# A lower bound for every wave function made of electron pairs in fixed orbitals: 8 electrons in 6 orbitals of the molecule C=NSCl with its H5–C–N–S dihedral at 85°

The molecule CH₂ClNS (SMILES C=NSCl), turned about its C–N bond so that the dihedral H5–C–N–S is 85° (from 0°). Bond lengths in Å: N–S 1.59; S–Cl 2.05. We keep 8 electrons in 6 localized RHF/cc-pVDZ orbitals, and freeze the other 40. Filled in the mean field: 1 = σ(N–S), 2 = σ(S–Cl), 3 = p(Cl), 4 = p′(Cl). Empty: 5 = σ*(S–Cl), 6 = σ*(N–S). Only h_pp and the Coulomb and exchange integrals are kept, as no others matter below.

H = Σ h_pq E_pq + ½ Σ (pq|rs) (E_pq E_rs − δ_qr E_ps), where E_pq = a†_p↑ a_q↑ + a†_p↓ a_q↓. It is defined by these rounded integrals, in units of 10 millihartree, with h_pq = h_qp and (pq|rs) = (qp|rs) = (rs|pq). Any others are zero.
h11 = −286, h22 = −350, h33 = −312, h44 = −311, h55 = −265, h66 = −210
(11|11) = 63, (11|22) = 29, (11|33) = 20, (11|44) = 20, (11|55) = 32, (11|66) = 54, (22|22) = 57, (22|33) = 42, (22|44) = 42, (22|55) = 45, (22|66) = 33, (33|33) = 52, (33|44) = 47, (33|55) = 35, (33|66) = 23, (44|44) = 53, (44|55) = 35, (44|66) = 22, (55|55) = 42, (55|66) = 36, (66|66) = 53
(12|12) = 1, (15|15) = 1, (16|16) = 12, (23|23) = 3, (24|24) = 3, (25|25) = 11, (26|26) = 1, (34|34) = 3, (35|35) = 2, (36|36) = 1, (45|45) = 2, (56|56) = 2

Proved bounds are rounded outwards, the gaps between them come from the printed numbers, and a number after “at most” is rounded up. Means, estimates and other approximate numbers below are rounded one at a time, so a list of them can miss its exact total in the last digit, and one that shows as zero may just be small.

Let E be the lowest energy of 8 electrons among states in which each of these orbitals is either empty or doubly occupied (seniority zero). They include perfect pairing, the antisymmetrized geminal power and pair coupled cluster in these orbitals, so a lower bound on E limits the expectation value of H in any of those wave functions.

## Pairs as hard-core bosons

Let b_p = a_p↓ a_p↑ and N_p = b_p†b_p, which is 0 or 1. The b of different orbitals commute, and b_p b_p† = 1 − N_p. On these states
H = Σ_p (2 h_pp + (pp|pp)) N_p + Σ_{p<q} (4 (pp|qq) − 2 K_pq) N_p N_q + Σ_{p<q} K_pq (b_p†b_q + b_q†b_p),
with K_pq = (pq|pq). Count departures from the mean-field state Φ by x_i = 1 − N_i for its filled orbitals and x_a = N_a for its empty ones. Then the first two sums are
D = −1513 + 235 x1 + 205 x2 + 148 x3 + 145 x4 + 68 x5 + 133 x6 + 114 x1x2 + 80 x1x3 + 80 x1x4 − 126 x1x5 − 192 x1x6 + 162 x2x3 + 162 x2x4 − 158 x2x5 − 130 x2x6 + 182 x3x4 − 136 x3x5 − 90 x3x6 − 136 x4x5 − 88 x4x6 + 140 x5x6

## A trial state

Moving a pair from i to a raises D by some Δ. If that were the only excitation, it would have the amplitude −t, with t = K/(Δ/2 + √(Δ²/4 + K²)), and would lower the energy by K t. These are the main ones.

| i → a | K | Δ | t | K t |
| --- | --- | --- | --- | --- |
| 1 → 5 | 1 | 177 | 0.006 | 0.01 |
| 1 → 6 | 12 | 176 | 0.0679 | 0.81 |
| 2 → 5 | 11 | 115 | 0.0948 | 1.04 |
| 2 → 6 | 1 | 208 | 0.0048 | 0.00 |
| 3 → 5 | 2 | 80 | 0.025 | 0.05 |
| 3 → 6 | 1 | 191 | 0.005 | 0.01 |
| 4 → 5 | 2 | 77 | 0.026 | 0.05 |

Tuning the amplitudes numerically for the lowest energy gives
ψ = exp(−0.07 b6†b1 − 0.09 b5†b2 − 0.02 b5†b3 − 0.02 b5†b4) Φ.
Summing exactly over its 8 configurations gives ⟨x⟩ ≈ (0.005, 0.008, 0.000, 0.000, 0.009, 0.005). D has the mean −1511.156 and the hops −3.769, both rounded up, so E ≤ −1514.92.

## A nearly linear bound on D

The squares will need a positive multiple of each x, so first get rid of most of D's products. They are large, but they are nearly those of the square of the total charge. With y_i = −x_i and y_a = x_a, the sum Σ y is zero, so we may subtract (Σ λ_p y_p)(Σ y). That takes λ_p + λ_q from the coefficient of each y_p y_q, and λ_p from that of x_p, as x² = x. If every y_p y_q had the same coefficient, taking each λ to be half of it would remove them all. In general we tune the λ numerically for the best final bound, together with the bounds on the products that remain. That tuning allows the square of any combination of the b, or of the b†, and not only the simpler squares in the next section. Tuning the λ, with general squares and nothing rounded, reaches a lower bound of about −1514.95 (computed, not proved). With
λ = (40, 74, 40, 40, 84, 56),
D = −1513 + 195 x1 + 131 x2 + 108 x3 + 105 x4 − 16 x5 + 77 x6 − 2 x1x5 − 96 x1x6 + 48 x2x3 + 48 x2x4 + 102 x3x4 − 12 x3x5 + 6 x3x6 − 12 x4x5 + 8 x4x6
Keep each positive product k_ia x_i x_a whose filled and empty orbitals are joined by a hop, and drop the other positive products. Bound each negative one by its own x, using x_p (1 − x_q) ≥ 0:
−2 x1x5 ≥ −2 x1, −96 x1x6 ≥ −73 x1 − 23 x6, −12 x3x5 ≥ −12 x3, −12 x4x5 ≥ −12 x4
That leaves
D ≥ −1513 + 120 x1 + 131 x2 + 96 x3 + 93 x4 − 16 x5 + 54 x6 + 6 x3x6

## Squares that vanish to first order

To first order in its amplitudes, a state like ψ is annihilated by B_i = b_i† + Σ_a t_ia b_a† and by B_a = b_a + Σ_i t_ia b_i. Subtract Σ z_p B_p†B_p from H. Subtract the square of b_i†b_a + t_ia too, with the weight k_ia, which uses up a kept product and costs k_ia t_ia². That removes the hop between i and a exactly if t_ia = K_ia/(z_i + z_a + k_ia). The squares of the B also contain z_p x_p + r_p (1 − x_p), where r_p = Σ_q z_q t_pq², which we round up, and the r are what lowers the bound. A hop c between two filled or two empty orbitals becomes a square when |c| (x_p + x_q) is added, so that is taken from the x too. The z should be as large as all this allows. Subtracting μ Σ y trades the filled orbitals' coefficients against the empty ones'. The numerically tuned value μ = −52 leaves room for
z = (67.4, 72.6, 38, 35.1, 34.8, 104.3)
B1 = b1† + (1/102.2) b5† + (12/171.7) b6†
B2 = b2† + (11/107.4) b5† + (1/176.9) b6†
B3 = b3† + (2/72.8) b5† + (1/148.3) b6†
B4 = b4† + (2/69.9) b5†
B5 = b5 + (1/102.2) b1 + (11/107.4) b2 + (2/72.8) b3 + (2/69.9) b4
B6 = b6 + (12/171.7) b1 + (1/176.9) b2 + (1/148.3) b3

The squares' cross terms also change the hops between two filled or two empty orbitals, to c = K_pq − Σ_s z_s t_ps t_qs. The table below adds up their unrounded sizes for each orbital, and rounds up. The c are about
0.92 for 1–2, −0.06 for 1–3, −0.01 for 1–4, 2.90 for 2–3, 2.90 for 2–4, 2.97 for 3–4, 1.90 for 5–6

| orbital | coefficient of x, with μ | z | r | sizes of its leftover hops | what is left |
| --- | --- | --- | --- | --- | --- |
| 1 | 68 | 67.4 | 0.513 | 1 | 0.113 |
| 2 | 79 | 72.6 | 0.369 | 6.73 | 0.039 |
| 3 | 44 | 38 | 0.032 | 5.93 | 0.102 |
| 4 | 41 | 35.1 | 0.029 | 5.89 | 0.039 |
| 5 | 36 | 34.8 | 0.826 | 1.91 | 0.116 |
| 6 | 106 | 104.3 | 0.334 | 1.91 | 0.124 |

No leftover is negative. The terms k t² add up to at most 0.001. Hence E ≥ −1513 − 0.513 − 0.369 − 0.032 − 0.029 − 0.826 − 0.334 − 0.001 = −1515.104.

The lower bound is at most 0.19 below the upper bound. Evaluating each nonnegative part in ψ shows where that slack lies.

| part | slack |
| --- | --- |
| the squares for the filled orbitals | 0.03 |
| the squares for the empty orbitals | 0.02 |
| the squares for the leftover hops | 0.11 |
| the squares of the b_i†b_a + t | 0.00 |
| the products that were dropped or bounded | 0.01 |
| the leftover terms in x, and rounding | 0.01 |
| rounding of the total and of the rows above | 0.01 |

## Putting the other hops to work

A hop K between two filled or two empty orbitals was paid for by the plain square of b_p + b_q or its adjoint, which doesn't vanish on ψ. Use the square of B_p + B_q instead. It pays for part of the main hops as well, and should win back up to about K Σ_s (t_ps + t_qs)².

| hop | K | estimated gain |
| --- | --- | --- |
| 1–2 | 1 | 0.02 |
| 2–3 | 3 | 0.05 |
| 2–4 | 3 | 0.05 |
| 3–4 | 3 | 0.01 |
| 5–6 | 2 | 0.04 |

Do this for 1–2, 2–3, 2–4, 3–4 and 5–6. So subtract Σ Z_pq B_p†B_q, where the matrix Z has z on its diagonal and these K off it, and is positive definite. The amplitudes must now solve Σ_j Z_ij t_ja + Σ_b t_ib Z_ba + k_ia t_ia = K_ia, and r_p = Σ t_pq Z_qs t_sp. With μ = −54, take
z = (66.3, 77, 41.8, 38.8, 38.6, 108.2)
B1 = b1† + 0.0073 b5† + 0.0687 b6†
B2 = b2† + 0.0939 b5† + 0.0039 b6†
B3 = b3† + 0.0204 b5† + 0.0061 b6†
B4 = b4† + 0.0214 b5† − 0.0005 b6†
B5 = b5 + 0.0073 b1 + 0.0939 b2 + 0.0204 b3 + 0.0214 b4
B6 = b6 + 0.0687 b1 + 0.0039 b2 + 0.0061 b3 − 0.0005 b4

The squares' cross terms also change the hops between two filled or two empty orbitals, to c = K_pq − Z_pq − Σ t_ps Z_su t_uq. The table below adds up their unrounded sizes for each orbital, and rounds up. The c are about
−0.07 for 1–2, −0.05 for 1–3, −0.01 for 1–4, −0.08 for 2–3, −0.08 for 2–4, −0.02 for 3–4, −0.08 for 5–6

| orbital | coefficient of x, with μ | z | r | sizes of its leftover hops | what is left |
| --- | --- | --- | --- | --- | --- |
| 1 | 66 | 66.3 | 0.515 | 0.13 | 0.085 |
| 2 | 77 | 77 | 0.344 | 0.23 | 0.114 |
| 3 | 42 | 41.8 | 0.021 | 0.15 | 0.071 |
| 4 | 39 | 38.8 | 0.018 | 0.1 | 0.118 |
| 5 | 38 | 38.6 | 0.746 | 0.08 | 0.066 |
| 6 | 108 | 108.2 | 0.317 | 0.08 | 0.037 |

No leftover is negative. Rounding the amplitudes leaves hops between filled and empty orbitals whose sizes add up to at most 0.026. The terms k t² add up to at most 0.001. Hence E ≥ −1513 − 0.515 − 0.344 − 0.021 − 0.018 − 0.746 − 0.317 − 0.026 − 0.001 = −1514.988.

The lower bound is at most 0.07 below the upper bound. Evaluating each nonnegative part in ψ shows where that slack lies.

| part | slack |
| --- | --- |
| the squares for the filled orbitals | 0.01 |
| the squares for the empty orbitals | 0.01 |
| the squares for the leftover hops | 0.00 |
| the squares of the b_i†b_a + t | 0.00 |
| the products that were dropped or bounded | 0.01 |
| the leftover terms in x, and rounding | 0.03 |
| rounding of the total and of the rows above | 0.01 |

## Testing a natural-orbital functional

Piris's functional PNOF7 prescribes the means of x_p x_q and b_p†b_q directly, without a wave function. Pair the orbitals as 1–6 and 2–5, and let φ_p = √(⟨x_p⟩(1 − ⟨x_p⟩)). The two orbitals of a pair are excited together, with ⟨b_i†b_a⟩ = −φ_i. Orbitals of different pairs are excited independently, and yet have ⟨b_p†b_q⟩ = −φ_p φ_q. With ⟨x⟩ = 0.005 and 0.009 for the pairs, which is near its minimum, and 0 for any other orbital, its energy is about −1514.92. That is above the proved bound, so this test doesn't rule these means out.

## Result

So, rounding outwards, −1514.99 ≤ E ≤ −1514.92 is proved for this Hamiltonian. The window is 0.07 wide (about 0.70 millihartree), against the 1.92 by which the upper bound lies below the mean-field determinant. Diagonalizing in floating point gives E ≈ −1514.94, which isn't part of the proof.

# The same method for 8 electrons in 9 orbitals of the pentadienyl cation

The pentadienyl cation (C₅H₇⁺, SMILES C=C[CH+]C=C, with its heavy atoms numbered from the left). Bond lengths in Å: C1–C2, C4–C5 1.36; C2–C3, C3–C4 1.40; C5–H12 1.08. We keep 8 electrons in 9 delocalized RHF/6-31G* orbitals, named by their main parts, and freeze the other 28. Filled in the mean field: 1 = σ(C4–C5) + σ(C5–H12), 2 = σ(C4–C5) − σ(C5–H12), 3 = π(C1–C2–C3) + π(C3–C4–C5), 4 = π(C1–C2–C3) − π(C3–C4–C5). Empty: 5 = π*(C1–C2) − π*(C4–C5) + π*(C2–C3–C4), 6 = π*(C1–C2) + π*(C4–C5), 7 = π*(C1–C2) − π*(C4–C5) − π*(C2–C3–C4), 8 = σ*(C5–H12), 9 = σ*(C4–C5). Only h_pp and the Coulomb and exchange integrals are kept, as no others matter below.

H = Σ h_pq E_pq + ½ Σ (pq|rs) (E_pq E_rs − δ_qr E_ps), where E_pq = a†_p↑ a_q↑ + a†_p↓ a_q↓. It is defined by these rounded integrals, in units of 10 millihartree, with h_pq = h_qp and (pq|rs) = (qp|rs) = (rs|pq). Any others are zero.
h11 = −389, h22 = −333, h33 = −249, h44 = −244, h55 = −227, h66 = −220, h77 = −208, h88 = −239, h99 = −263
(11|11) = 68, (11|22) = 52, (11|33) = 29, (11|44) = 32, (11|55) = 29, (11|66) = 32, (11|77) = 30, (11|88) = 48, (11|99) = 62, (22|22) = 60, (22|33) = 23, (22|44) = 25, (22|55) = 26, (22|66) = 28, (22|77) = 24, (22|88) = 59, (22|99) = 48, (33|33) = 33, (33|44) = 30, (33|55) = 30, (33|66) = 29, (33|77) = 34, (33|88) = 21, (33|99) = 31, (44|44) = 30, (44|55) = 28, (44|66) = 31, (44|77) = 31, (44|88) = 23, (44|99) = 32, (55|55) = 34, (55|66) = 29, (55|77) = 32, (55|88) = 25, (55|99) = 30, (66|66) = 33, (66|77) = 31, (66|88) = 26, (66|99) = 33, (77|77) = 37, (77|88) = 22, (77|99) = 32, (88|88) = 64, (88|99) = 43, (99|99) = 65
(12|12) = 12, (13|13) = 2, (14|14) = 3, (15|15) = 2, (16|16) = 2, (17|17) = 1, (18|18) = 5, (19|19) = 10, (23|23) = 1, (24|24) = 1, (25|25) = 1, (26|26) = 1, (27|27) = 1, (28|28) = 12, (29|29) = 6, (34|34) = 11, (35|35) = 7, (36|36) = 5, (37|37) = 6, (39|39) = 1, (45|45) = 6, (46|46) = 7, (47|47) = 5, (48|48) = 1, (49|49) = 1, (56|56) = 9, (57|57) = 8, (58|58) = 1, (59|59) = 1, (67|67) = 11, (68|68) = 1, (69|69) = 2, (78|78) = 1, (79|79) = 1, (89|89) = 3

Let E be the lowest energy of 8 electrons among states in which each of these orbitals is either empty or doubly occupied (seniority zero).

## Pairs as hard-core bosons

On these states
H = Σ_p (2 h_pp + (pp|pp)) N_p + Σ_{p<q} (4 (pp|qq) − 2 K_pq) N_p N_q + Σ_{p<q} K_pq (b_p†b_q + b_q†b_p),
with K_pq = (pq|pq). Count departures from the mean-field state Φ by x_i = 1 − N_i for its filled orbitals and x_a = N_a for its empty ones. Then the first two sums are
D = −1535 + 292 x1 + 234 x2 + 165 x3 + 140 x4 + 43 x6 + 71 x7 + 154 x8 + 195 x9 + 184 x1x2 + 112 x1x3 + 122 x1x4 − 112 x1x5 − 124 x1x6 − 118 x1x7 − 182 x1x8 − 228 x1x9 + 90 x2x3 + 98 x2x4 − 102 x2x5 − 110 x2x6 − 94 x2x7 − 212 x2x8 − 180 x2x9 + 98 x3x4 − 106 x3x5 − 106 x3x6 − 124 x3x7 − 84 x3x8 − 122 x3x9 − 100 x4x5 − 110 x4x6 − 114 x4x7 − 90 x4x8 − 126 x4x9 + 98 x5x6 + 112 x5x7 + 98 x5x8 + 118 x5x9 + 102 x6x7 + 102 x6x8 + 128 x6x9 + 86 x7x8 + 126 x7x9 + 166 x8x9

## A trial state

Of the 19 excitations with a nonzero K, we keep only the ten with the largest t.

| i → a | K | Δ | t | K t |
| --- | --- | --- | --- | --- |
| 1 → 8 | 5 | 264 | 0.0189 | 0.09 |
| 1 → 9 | 10 | 259 | 0.039 | 0.39 |
| 2 → 8 | 12 | 176 | 0.0679 | 0.81 |
| 2 → 9 | 6 | 249 | 0.024 | 0.14 |
| 3 → 5 | 7 | 59 | 0.117 | 0.82 |
| 3 → 6 | 5 | 102 | 0.0489 | 0.24 |
| 3 → 7 | 6 | 112 | 0.053 | 0.32 |
| 4 → 5 | 6 | 40 | 0.147 | 0.88 |
| 4 → 6 | 7 | 73 | 0.095 | 0.67 |
| 4 → 7 | 5 | 97 | 0.051 | 0.26 |

Tuning the amplitudes numerically for the lowest energy gives
ψ = exp(−0.02 b8†b1 − 0.04 b9†b1 − 0.07 b8†b2 − 0.02 b9†b2 − 0.09 b5†b3 − 0.03 b6†b3 − 0.04 b7†b3 − 0.1 b5†b4 − 0.07 b6†b4 − 0.03 b7†b4) Φ.
Summing exactly over its 60 configurations gives ⟨x⟩ ≈ (0.002, 0.005, 0.010, 0.016, 0.018, 0.006, 0.002, 0.005, 0.002). D has the mean −1531.95 and the hops −6.69, both rounded up, so E ≤ −1538.64.

## A nearly linear bound on D

With y_i = −x_i and y_a = x_a, the sum Σ y is zero, so we may subtract (Σ λ_p y_p)(Σ y). Tuning the λ, with general squares and nothing rounded, reaches a lower bound of about −1539.52 (computed, not proved). With
λ = (71, 55, 47, 51, 47, 55, 47, 47, 75),
D = −1535 + 221 x1 + 179 x2 + 118 x3 + 89 x4 − 47 x5 − 12 x6 + 24 x7 + 107 x8 + 120 x9 + 58 x1x2 − 6 x1x3 + 6 x1x5 + 2 x1x6 − 64 x1x8 − 82 x1x9 − 12 x2x3 − 8 x2x4 + 8 x2x7 − 110 x2x8 − 50 x2x9 − 12 x3x5 − 4 x3x6 − 30 x3x7 + 10 x3x8 − 2 x4x5 − 4 x4x6 − 16 x4x7 + 8 x4x8 − 4 x5x6 + 18 x5x7 + 4 x5x8 − 4 x5x9 − 2 x6x9 − 8 x7x8 + 4 x7x9 + 44 x8x9
Keep each positive product k_ia x_i x_a whose filled and empty orbitals are joined by a hop, and drop the other positive products. Bound each negative one by its own x, using x_p (1 − x_q) ≥ 0:
−6 x1x3 ≥ −6 x1, −64 x1x8 ≥ −64 x1, −82 x1x9 ≥ −82 x9, −12 x2x3 ≥ −12 x2, −8 x2x4 ≥ −8 x2, −110 x2x8 ≥ −110 x8, −50 x2x9 ≥ −50 x9, −12 x3x5 ≥ −12 x3, −4 x3x6 ≥ −4 x6, −30 x3x7 ≥ −30 x7, −2 x4x5 ≥ −2 x5, −4 x4x6 ≥ −4 x6, −16 x4x7 ≥ −16 x7, −4 x5x6 ≥ −4 x6, −4 x5x9 ≥ −4 x9, −2 x6x9 ≥ −2 x9, −8 x7x8 ≥ −8 x7
That leaves
D ≥ −1535 + 151 x1 + 159 x2 + 106 x3 + 89 x4 − 49 x5 − 24 x6 − 30 x7 − 3 x8 − 18 x9 + 6 x1x5 + 2 x1x6 + 8 x2x7 + 8 x4x8

## Squares that vanish to first order

Subtract Σ z_p B_p†B_p from H. Subtract the square of b_i†b_a + t_ia too, with the weight k_ia, which uses up a kept product and costs k_ia t_ia². That removes the hop between i and a exactly if t_ia = K_ia/(z_i + z_a + k_ia). The numerically tuned value μ = −67 leaves room for
z = (68.2, 79.2, 27.3, 10.9, 5.2, 23.3, 19.2, 59.6, 44)
B1 = b1† + (2/79.4) b5† + (2/93.5) b6† + (1/87.4) b7† + (5/127.8) b8† + (10/112.2) b9†
B2 = b2† + (1/84.4) b5† + (1/102.5) b6† + (1/106.4) b7† + (12/138.8) b8† + (6/123.2) b9†
B3 = b3† + (7/32.5) b5† + (5/50.6) b6† + (6/46.5) b7† + (1/71.3) b9†
B4 = b4† + (6/16.1) b5† + (7/34.2) b6† + (5/30.1) b7† + (1/78.5) b8† + (1/54.9) b9†
B5 = b5 + (2/79.4) b1 + (1/84.4) b2 + (7/32.5) b3 + (6/16.1) b4
B6 = b6 + (2/93.5) b1 + (1/102.5) b2 + (5/50.6) b3 + (7/34.2) b4
B7 = b7 + (1/87.4) b1 + (1/106.4) b2 + (6/46.5) b3 + (5/30.1) b4
B8 = b8 + (5/127.8) b1 + (12/138.8) b2 + (1/78.5) b4
B9 = b9 + (10/112.2) b1 + (6/123.2) b2 + (1/71.3) b3 + (1/54.9) b4

The squares' cross terms also change the hops between two filled or two empty orbitals, to c = K_pq − Σ_s z_s t_ps t_qs. The table below adds up their unrounded sizes for each orbital, and rounds up. The c are about
11.60 for 1–2, 1.84 for 1–3, 2.71 for 1–4, 0.91 for 2–3, 0.80 for 2–4, 9.69 for 3–4, 7.54 for 5–6, 6.54 for 5–7, 0.80 for 5–8, 0.64 for 5–9, 10.26 for 6–7, 0.85 for 6–8, 1.75 for 6–9, 0.88 for 7–8, 0.81 for 7–9, 2.43 for 8–9

| orbital | coefficient of x, with μ | z | r | sizes of its leftover hops | what is left |
| --- | --- | --- | --- | --- | --- |
| 1 | 84 | 68.2 | 0.458 | 16.15 | 0.108 |
| 2 | 92 | 79.2 | 0.555 | 13.31 | 0.045 |
| 3 | 39 | 27.3 | 0.798 | 12.44 | 0.058 |
| 4 | 22 | 10.9 | 2.253 | 13.2 | 0.153 |
| 5 | 18 | 5.2 | 2.835 | 15.53 | 0.105 |
| 6 | 43 | 23.3 | 0.762 | 20.41 | 0.052 |
| 7 | 37 | 19.2 | 0.772 | 18.49 | 0.082 |
| 8 | 64 | 59.6 | 0.699 | 4.96 | 0.139 |
| 9 | 49 | 44 | 0.739 | 5.64 | 0.099 |

No leftover is negative. The terms k t² add up to at most 0.007. Hence E ≥ −1535 − 0.458 − 0.555 − 0.798 − 2.253 − 2.835 − 0.762 − 0.772 − 0.699 − 0.739 − 0.007 = −1544.878.

The lower bound is at most 6.24 below the upper bound.

| part | slack |
| --- | --- |
| the squares for the filled orbitals | 2.41 |
| the squares for the empty orbitals | 1.75 |
| the squares for the leftover hops | 1.50 |
| the squares of the b_i†b_a + t | 0.01 |
| the products that were dropped or bounded | 0.55 |
| the leftover terms in x, and rounding | 0.01 |
| rounding of the total and of the rows above | 0.01 |

## Putting the other hops to work

A hop K between two filled or two empty orbitals was paid for by the plain square of b_p + b_q or its adjoint, which doesn't vanish on ψ. Use the square of B_p + B_q instead.

| hop | K | estimated gain |
| --- | --- | --- |
| 1–2 | 12 | 0.45 |
| 1–3 | 2 | 0.21 |
| 1–4 | 3 | 0.77 |
| 2–3 | 1 | 0.09 |
| 2–4 | 1 | 0.24 |
| 3–4 | 11 | 5.79 |
| 5–6 | 9 | 3.91 |
| 5–7 | 8 | 3.29 |
| 5–8 | 1 | 0.21 |
| 5–9 | 1 | 0.22 |
| 6–7 | 11 | 2.10 |
| 6–8 | 1 | 0.07 |
| 6–9 | 2 | 0.16 |
| 7–8 | 1 | 0.06 |
| 7–9 | 1 | 0.07 |
| 8–9 | 3 | 0.11 |

Do this for 1–2, 1–4, 3–4, 5–6, 5–7 and 6–7, and skip any hop whose estimate is under 5% of the largest. So subtract Σ Z_pq B_p†B_q, where the matrix Z has z on its diagonal and these K off it, and is positive definite. The amplitudes must now solve Σ_j Z_ij t_ja + Σ_b t_ib Z_ba + k_ia t_ia = K_ia, and r_p = Σ t_pq Z_qs t_sp. With μ = −69, take
z = (79.9, 88.3, 34, 19.1, 18.2, 41.8, 36.7, 61.4, 45.6)
B1 = b1† + 0.0141 b5† + 0.0121 b6† + 0.0046 b7† + 0.0285 b8† + 0.0758 b9†
B2 = b2† + 0.0069 b5† + 0.0056 b6† + 0.0062 b7† + 0.0779 b8† + 0.038 b9†
B3 = b3† + 0.0978 b5† + 0.0331 b6† + 0.0615 b7† − 0.0012 b8† + 0.0112 b9†
B4 = b4† + 0.1004 b5† + 0.0852 b6† + 0.046 b7† + 0.0105 b8† + 0.01 b9†
B5 = b5 + 0.0141 b1 + 0.0069 b2 + 0.0978 b3 + 0.1004 b4
B6 = b6 + 0.0121 b1 + 0.0056 b2 + 0.0331 b3 + 0.0852 b4
B7 = b7 + 0.0046 b1 + 0.0062 b2 + 0.0615 b3 + 0.046 b4
B8 = b8 + 0.0285 b1 + 0.0779 b2 − 0.0012 b3 + 0.0105 b4
B9 = b9 + 0.0758 b1 + 0.038 b2 + 0.0112 b3 + 0.01 b4

The squares' cross terms also change the hops between two filled or two empty orbitals, to c = K_pq − Z_pq − Σ t_ps Z_su t_uq. The table below adds up their unrounded sizes for each orbital, and rounds up. The c are about
−0.28 for 1–2, 1.88 for 1–3, −0.17 for 1–4, 0.93 for 2–3, 0.86 for 2–4, −0.67 for 3–4, −0.43 for 5–6, −0.42 for 5–7, 0.87 for 5–8, 0.78 for 5–9, −0.23 for 6–7, 0.89 for 6–8, 1.83 for 6–9, 0.92 for 7–8, 0.89 for 7–9, 2.48 for 8–9

| orbital | coefficient of x, with μ | z | r | sizes of its leftover hops | what is left |
| --- | --- | --- | --- | --- | --- |
| 1 | 82 | 79.9 | 0.328 | 2.33 | 0.098 |
| 2 | 90 | 88.3 | 0.445 | 2.08 | 0.065 |
| 3 | 37 | 34 | 0.564 | 3.48 | 0.084 |
| 4 | 20 | 19.1 | 0.89 | 1.71 | 0.08 |
| 5 | 20 | 18.2 | 0.765 | 2.5 | 0.065 |
| 6 | 45 | 41.8 | 0.261 | 3.39 | 0.071 |
| 7 | 39 | 36.7 | 0.239 | 2.47 | 0.069 |
| 8 | 66 | 61.4 | 0.658 | 5.17 | 0.088 |
| 9 | 51 | 45.6 | 0.669 | 5.98 | 0.089 |

No leftover is negative. Rounding the amplitudes leaves hops between filled and empty orbitals whose sizes add up to at most 0.053. The terms k t² add up to at most 0.003. Hence E ≥ −1535 − 0.328 − 0.445 − 0.564 − 0.89 − 0.765 − 0.261 − 0.239 − 0.658 − 0.669 − 0.053 − 0.003 = −1539.875.

The lower bound is at most 1.24 below the upper bound.

| part | slack |
| --- | --- |
| the squares for the filled orbitals | 0.27 |
| the squares for the empty orbitals | 0.18 |
| the squares for the leftover hops | 0.17 |
| the squares of the b_i†b_a + t | 0.00 |
| the products that were dropped or bounded | 0.55 |
| the leftover terms in x, and rounding | 0.06 |
| rounding of the total and of the rows above | 0.01 |

## Testing a natural-orbital functional

Piris's functional PNOF7 prescribes the means of x_p x_q and b_p†b_q directly, without a wave function. Pair the orbitals as 2–8, 3–7 and 4–5, and let φ_p = √(⟨x_p⟩(1 − ⟨x_p⟩)). With ⟨x⟩ = 0.006, 0.013 and 0.052 for the pairs, which is near its minimum, and 0 for any other orbital, its energy is about −1538.04. That is above the proved bound, so this test doesn't rule these means out. We paired only orbitals whose t in the first table is over 0.05, and more pairs could lower that energy.

## Result

So, rounding outwards, −1539.88 ≤ E ≤ −1538.64 is proved for this Hamiltonian. The window is 1.24 wide (about 12 millihartree), against the 3.64 by which the upper bound lies below the mean-field determinant. Diagonalizing in floating point gives E ≈ −1538.70, which isn't part of the proof.